Stretching zero-point energy of 1,1-dichlorocyclopropane

Consider the 4 bonds to hydrogen of 1,1-dichlorocyclopropane (SMILES ClC1(Cl)CC1), leaving out all other motion: 1, 2, 3 and 4 are C–H (1.093 Å, a = 1.92 Å⁻¹). With Δrᵢ a bond's extension and aᵢ its Morse parameter, let xᵢ = aᵢΔrᵢ ∈ ℝ, pᵢ = −i∂/∂xᵢ and yᵢ = 1 − exp(−xᵢ). Wilson's kinetic matrix and B3LYP/def2-SVP force constants, rounded and without couplings under 0.4%, give symmetric matrices g and f. In cm⁻¹, H = p·gp + y·fy, with

p·gp = 66.8(p₁² + p₂² + p₃² + p₄²) − 4.4(p₁p₂ + p₃p₄),
y·fy = 38100(y₁² + y₂² + y₃² + y₄²).

Bound its lowest eigenvalue E. All claims are about this model, not about experiment.

Bounds, including any figure marked "at least", are rounded outwards (lower ones down, upper ones up); within lower bounds, ε and d·η/2 are rounded up, and the bonds' energies down. The percentages below come from the printed numbers.

Uncoupled, each bond would be a Morse oscillator with energy √(gᵢᵢfᵢᵢ) − gᵢᵢ/4, in all 4·1578.6307 = 6314.5228. Since |2gᵢⱼpᵢpⱼ| ≤ ε(gᵢᵢpᵢ² + gⱼⱼpⱼ²) for ε = |gᵢⱼ|/√(gᵢᵢgⱼⱼ), and likewise for f, paying for the cross terms leaves the shares (0.967, 0.967, 0.967, 0.967) of the gᵢᵢ and (1, 1, 1, 1) of the fᵢᵢ. So E ≥ 4·1552.63 = 6210.52, and with one quantum in bond 1 the next level is at least 9218.91.

Completing a square with any vector field F(x) gives p·gp ≥ div F − F·g⁻¹F. Take F = N(y − η) for a matrix N with diagonal d, so that div F = Σdᵢ(1 − yᵢ), and put η = f⁻¹d/2. What remains is a quadratic form, and

E ≥ tr N − d·η/2 whenever f − Nᵀg⁻¹N ⪰ 0.

For N = diag(1568.8, 1568.8, 1568.8, 1568.8) that matrix has the pivots 1220, 3.92, 1220, 3.92, and E ≥ 6275.2 − 64.60. The choice N = √(gf) makes the matrix vanish. Its trace is half the sum of the harmonic frequencies 3137.7, 3137.7, 3242.8, 3242.8, which before their rounding is at least 6380.4572. It has d = (1595.11, 1595.11, 1595.11, 1595.11) and η = (0.0209, 0.0209, 0.0209, 0.0209), whose unrounded values give d·η/2 ≤ 66.7819. A rounded version that passes the test exactly is N = [1595.11, −26.27, 0, 0; −26.27, 1595.11, 0, 0; 0, 0, 1595.11, −26.27; 0, 0, −26.27, 1595.11], which gives 6313.658.

From above, take the product of exp(−bᵢ(1 − mᵢ)xᵢ + bᵢyᵢ), with b = (23.88, 23.88, 23.88, 23.88) and means ⟨y⟩ = m = (0.0209, 0.0209, 0.0209, 0.0209). Its energy is 3123.689 (kinetic) + 3124.264 (variances) + 66.570 (m·fm). Ritz's method multiplies it by polynomials in y. Each distance below is to the best opposite bound, 6313.681440 or 6313.681441, relative to the anharmonic correction 66.7819.

method | bound | distance | time
N diagonal | ≥ 6210.60 | 154% | 20 ms
N on bonds that meet (8 entries) | ≥ 6313.6753 | 0.0092% | 20 ms
N full (16 entries) | ≥ 6313.6753 | 0.0092% | 1 ms
degree 0 (1 function) | ≤ 6314.53 | 1.3% | 30 ms
degree 2 (15 functions) | ≤ 6313.694 | 0.019% | 20 ms
degree 4 (70 functions) | ≤ 6313.681451 | 1.6×10⁻⁵% | 30 ms
degree 6 (210 functions) | ≤ 6313.681441 | 1.5×10⁻⁶% | 50 ms

Temple's inequality, with the variance 0.0007257 at degree 6 and the next level's bound 9218.91, gives E ≥ 6313.681440. That beats the full N. So 6313.681440 ≤ E ≤ 6313.681441 for 1,1-dichlorocyclopropane, and the uncoupled value is too high by at least 0.84.

Forcing some entries of N to zero, and maximizing its trace again, shows what the 3 kinds of pair with the largest |NᵢⱼNⱼᵢ| are worth; the loss is the fall in the lower bound. Couplings are relative to the geometric mean of the diagonal, and the correlation of the y's is the Ritz state's.

pairs | bonds | in g | in f | correlation | loss
(1,2) (3,4) | C–H, C–H | −0.033 | 0 | −0.016 | 100
(1,3) (2,4) | C–H, C–H | 0 | 0 | 0.000 | <0.3
(1,4) (2,3) | C–H, C–H | 0 | 0 | 0.000 | <0.3

For other masses, recalculate the full N, and the Ritz value at degree 6 with b and m adapted to the new g. A deuteron on bond 1 makes g₁₁ = 35.99 and 5896.7933 ≤ E ≤ 5896.8005.

Gaps and ratios use the printed bounds unless stated. Intermediate decimals and uncertified values are each rounded from full precision. The final lower bound is from Temple's inequality. The rounded N that is printed proves less.